Testing the textbook uncertainty estimate for a sextic potential in three dimensions

(a) A particle in three dimensions has H = −∇² + V with V = r⁶/2 + 2r⁴ − 4r² (ħ²/2m = 1). E₀ is its lowest energy with angular momentum ℓ = 2. The kinetic energy here is at least 9⟨1/r⟩². Let C be the minimum over s > 0 of F = 9/s² + V(s). Prove or refute the claim E₀ ≥ C.
(b) As in (a), with V = 2r⁶ + 2r⁴ − 4r².

Bounds, including those on C, are rounded outwards (lower ones down, upper ones up). Gaps and percentages come from the rounded numbers as printed.

(a) Writing ψ = r²Yf(r), with Y a spherical harmonic, makes f a radial function in 7 dimensions, with ∇²f = f″ + 6f′/r and weight r⁶.

Jensen's inequality would settle it if V were convex in 1/r, but −4r² is concave in it. Here F = s⁶/2 + 2s⁴ − 4s² + 9/s², and
  s²(F − 153/25) = s⁸/2 + 2s⁶ − 4s⁴ − 153s²/25 + 9 = (s² − 7/5)²(s⁴/2 + 17s²/5 + 73/25) + (81/50)(s² − 64/45)² ≥ 0
while F(6/5) = 23328/15625 + 2592/625 − 144/25 + 25/4 < 6.131. So C is at most that, and at least 153/25 = 6.12.

For real W(r), integrating ‖f′ + Wf‖² by parts gives H = A†A + U, with A = d/dr + W and U = V + div W − W², where div W = W′ + 6W/r (it is enough to treat f that vanish near r = 0). As A†A ≥ 0, E₀ ≥ inf U, and a number lies under U if the difference can be written with no negative term. With W = ar, U = r⁶/2 + 2r⁴ − (a² + 4)r² + 7a, and inf U is largest near a = 2.33. For W = 2r,
  div W = 14 and W² = 4r²
  U = r⁶/2 + 2r⁴ − 8r² + 14
  U − 8 = r⁶/2 + 2r⁴ − 8r² + 6 = (r² − 4/3)²(r²/2 + 10/3) + 2/27 ≥ 0
so E₀ ≥ 8. That exceeds C, so the claim is true here.

Upper bound. The mean energy of any trial state is at least E₀. The state f = e^(−ar²/2) has ⟨rⁿ⁺²⟩/⟨rⁿ⟩ = (n + 7)/(2a), and kinetic energy 7a/2. So ⟨H⟩ = 7a/2 + 693/(16a³) + 63/(2a²) − 14/a, which has a minimum near a = 2.74, and a = 3 gives E₀ ≤ 21/2 + 77/48 + 7/2 − 14/3 = 175/16 < 10.938.

A more flexible state does better. Take f = (1 + 5r²/2)φ with φ = e^(−15r²/8), so that f′/φ = 5r/4 − 75r³/8. Averaging over the normalized φ², ⟨rⁿ⁺²⟩/⟨rⁿ⟩ = 2(n + 7)/15, so ⟨r²⟩ = 14/15, ⟨r⁴⟩ = 28/25, ⟨r⁶⟩ = 616/375, ⟨r⁸⟩ = 16016/5625 and ⟨r¹⁰⟩ = 32032/5625. Then
  norm = ⟨25r⁴/4 + 5r² + 1⟩ = 7 + 14/3 + 1 = 38/3
  kinetic = ⟨5625r⁶/64 − 375r⁴/16 + 25r²/16⟩ = 1155/8 − 105/4 + 35/24 = 1435/12
  potential = ⟨25r¹⁰/8 + 15r⁸ − 29r⁶/2 − 18r⁴ − 4r²⟩ = 4004/225 + 16016/375 − 8932/375 − 504/25 − 56/15 = 14392/1125
and E₀ ≤ (1435/12 + 14392/1125)/(38/3) < 10.451.

So 8.000 ≤ E₀ ≤ 10.451, a gap of 20% of the height above the bottom of the well (12.1). Numerically (uncertified) E₀ ≈ 10.3914. On the same scale the lower bound misses it by 20%, and the upper bounds 10.938 and 10.451 by 4.5% and 0.49%. C ≈ 6.1205 lies below the numerical E₀ by 35% of that scale.

(b) Jensen's inequality would settle it if V were convex in 1/r, but −4r² is concave in it. Here F = 2s⁶ + 2s⁴ − 4s² + 9/s², and
  s²(F − 177/20) = 2s⁸ + 2s⁶ − 4s⁴ − 177s²/20 + 9 = 2(s⁴ + s²/2 − 7/4)² + (5/2)(s² − 107/100)² + 51/4000 ≥ 0
while F(1) = 2 + 2 − 4 + 9 = 9. So C is at most that, and at least 177/20 = 8.85.

With W = ar, U = 2r⁶ + 2r⁴ − (a² + 4)r² + 7a, and inf U is largest near a = 2.99. For W = 3r,
  div W = 21 and W² = 9r²
  U = 2r⁶ + 2r⁴ − 13r² + 21
  U − 93/8 = 2r⁶ + 2r⁴ − 13r² + 75/8 = 2r²(r² − 1)² + 6(r² − 5/4)² ≥ 0
so E₀ ≥ 93/8 > 11.62. That exceeds C, so the claim is true here.

Upper bound. The state f = e^(−ar²/2) has ⟨rⁿ⁺²⟩/⟨rⁿ⟩ = (n + 7)/(2a), and kinetic energy 7a/2. So ⟨H⟩ = 7a/2 + 693/(4a³) + 63/(2a²) − 14/a, which has a minimum near a = 3.57, and a = 7/2 gives E₀ ≤ 49/4 + 198/49 + 18/7 − 4 = 2913/196 < 14.87.

A more flexible state does better. Take f = (1 + 10r²/3)φ with φ = e^(−5r²/2), so that f′/φ = 5r/3 − 50r³/3. Averaging over the normalized φ², ⟨rⁿ⁺²⟩/⟨rⁿ⟩ = (n + 7)/10, so ⟨r²⟩ = 7/10, ⟨r⁴⟩ = 63/100, ⟨r⁶⟩ = 693/1000, ⟨r⁸⟩ = 9009/10000 and ⟨r¹⁰⟩ = 27027/20000. Then
  norm = ⟨100r⁴/9 + 20r²/3 + 1⟩ = 7 + 14/3 + 1 = 38/3
  kinetic = ⟨2500r⁶/9 − 500r⁴/9 + 25r²/9⟩ = 385/2 − 35 + 35/18 = 1435/9
  potential = ⟨200r¹⁰/9 + 320r⁸/9 − 262r⁶/9 − 74r⁴/3 − 4r²⟩ = 3003/100 + 4004/125 − 10087/500 − 777/50 − 14/5 = 5887/250
and E₀ ≤ (1435/9 + 5887/250)/(38/3) < 14.45.

So 11.62 ≤ E₀ ≤ 14.45, a gap of 18% of the height above the bottom of the well (15.6). Numerically (uncertified) E₀ ≈ 14.339. On the same scale the lower bound misses it by 17%, and the upper bounds 14.87 and 14.45 by 3.4% and 0.71%. C ≈ 8.863 lies below the numerical E₀ by 35% of that scale.